Ground-state bootstrap of two coupled Kerr oscillators

Bosonic modes a and b have, with no cut-off on the number of quanta,
  H = a†²a² − 2a†a + b†²b² − 2b†b − (a†²b + b†a²).
Bound its lowest eigenvalue E₀ on both sides.

Bounds, including derived ones, are rounded outwards (lower ones down, upper ones up). Widths, growth factors and percentages come from the printed numbers, and keep two significant digits.

H conserves a†a + 2b†b. Means are taken in a ground state, averaged over all phase rotations that fix H and complex conjugation, so they are real. The equations of motion are
  [a, H] = 2a†a² − 2a†b − 2a
  [b, H] = 2b†b² − a² − 2b
Stationarity, ⟨[O, H]⟩ = 0, gives
  O = b†a²: 4⟨a†b†a³⟩ − 2⟨b†²a²b⟩ + ⟨a†²a²⟩ − 4⟨a†b†ab⟩ − 2⟨b†b⟩ = 0
No operator lowers the ground energy, so ⟨O†[H, O]⟩ ≥ 0:
  O = a: −2⟨a†²a²⟩ + 2⟨b†a²⟩ + 2⟨a†a⟩ ≥ 0
  O = a†: 2⟨a†²a²⟩ − 2⟨b†a²⟩ + 2⟨a†a⟩ − 2 ≥ 0
  O = b: −2⟨b†²b²⟩ + ⟨b†a²⟩ + 2⟨b†b⟩ ≥ 0
  O = b†: 2⟨b†²b²⟩ − ⟨b†a²⟩ + 2⟨b†b⟩ − 2 ≥ 0
  O = a†a: 4⟨b†a²⟩ ≥ 0
  O = a†b: 2⟨a†²b†a²b⟩ − 2⟨a†b†²ab²⟩ + ⟨a†b†a³⟩ − 2⟨b†²a²b⟩ + 4⟨a†b†ab⟩ − 2⟨b†²b²⟩ + ⟨b†a²⟩ ≥ 0

A product of two consecutive integers is nonnegative, so it may be subtracted:
  H − 0.003(a†a − 1)(a†a − 2) − 0.254(a†a − 2)(a†a − 3) − 0.163(a†a − 3)(a†a − 4) − 0.13962(b†b − 1)(b†b − 2) − 0.857(b†b − 2)(b†b − 3) − 0.00338(b†b − 3)(b†b − 4) = 0.58a†²a² − (a†²b + b†a²) + 1.72752b†b − 8.9478
This equals −8.9478 + v†Gv, where the positive pivots of G's Gaussian elimination show that it is a sum of squares:
  v = (a², b), G = [0.58, −1; −1, 1.72752], pivots ≈ 0.58, 0.0034
So E₀ ≥ −8.9478. With squares only, the optimum has ⟨(a†a + b†b − 5)(a†a + b†b − 6)⟩ = −0.23, which no whole number of quanta allows. Imposing the sign of such products, near the mean numbers that diagonalization gives for the Kerr modes and their total, closes 9.8% of its distance from the best upper bound found below.

By themselves, squares O†O with O above degree 2 add nothing, since their leading terms can't cancel. They count in the rows that impose both ⟨O†O⟩ ≥ 0 and ⟨O†[H, O]⟩ ≥ 0, which do not use the products. The table has the least and greatest ⟨H⟩ that the constraints allow, for all O up to a degree, from exactly checked semidefinite duals. The width between them is relative to 1.97, the best upper bound's gain over the best coherent state, whose energy is about −5.848.

constraints | free moments | lower | upper | width | seconds
squares only | 6 | −9.05 | none | — | 0.04
squares and such products | 6 | −8.93 | none | — | 0.08
both, degree 2 | 11 | −9.05 | −1.33 | 3.9 | 0.1
both, degree 3 | 19 | −8.00 | −3.91 | 2.1 | 0.2
both, degree 4 | 28 | −7.862 | −7.35 | 0.26 | 0.4
both, degree 5 | 38 | −7.82210615 | −7.792 | 0.015 | 1
both, degree 6 | 51 | −7.82210615 | −7.82210614 | 5.1×10⁻⁹ | 4

A trial state with 30 oscillator states a mode gives E₀ ≤ −7.82210614. With constraints left out at degree 5, each bound's distance from the opposite end of the best interval, [−7.82210615, −7.82210614], grows by the factor in brackets:

restriction | lower | upper
O above degree 2 only annihilates | −9.05 (×1.2×10⁸) | −1.50 (×210)
O above degree 2 has at most one creation operator | −7.872 (×5.0×10⁶) | −2.39 (×180)
no O above degree 2 mixes modes | −8.03 (×2.1×10⁷) | −4.75 (×100)
⟨O†[H, O]⟩ ≥ 0 only to degree 4, stationarity kept | −7.82210615 (×1.0) | −7.66 (×5.4)
⟨O†O⟩ only to degree 4 | −7.82210615 (×1.0) | −7.773 (×1.6)

With ⟨H⟩ at most the trial state's energy, the constraints bound other means, beside uncertified values.

mean of | certified at degree 5 | an optimum with squares only
a†a | [2.61422, 2.61424] | 3.05
b†b | [2.19288, 2.19289] | 2.32
a†²a² | [5.79277, 5.79278] | 6.27
a†b†ab | [4.94630, 4.94631] | 7.09

The best coherent state, rounded to a = 1.5 and b = 1.4, gives E₀ ≤ −5.815. On the Fock states |1, 3⟩, |3, 2⟩, |5, 1⟩, |7, 0⟩,
  H = [−2, −3√2, 0, 0; −3√2, −2, −2√10, 0; 0, −2√10, 8, −√42; 0, 0, −√42, 28],
and the vector (0.73, 1, 0.43, 0.08) gives E₀ ≤ −7.82197. The ratio ⟨a†²a²⟩/⟨a†a⟩² is in [0.8476, 0.8477], so the number distribution is narrower than Poisson's. The covariance of a†a and b†b is negative, in [−0.78645, −0.78636].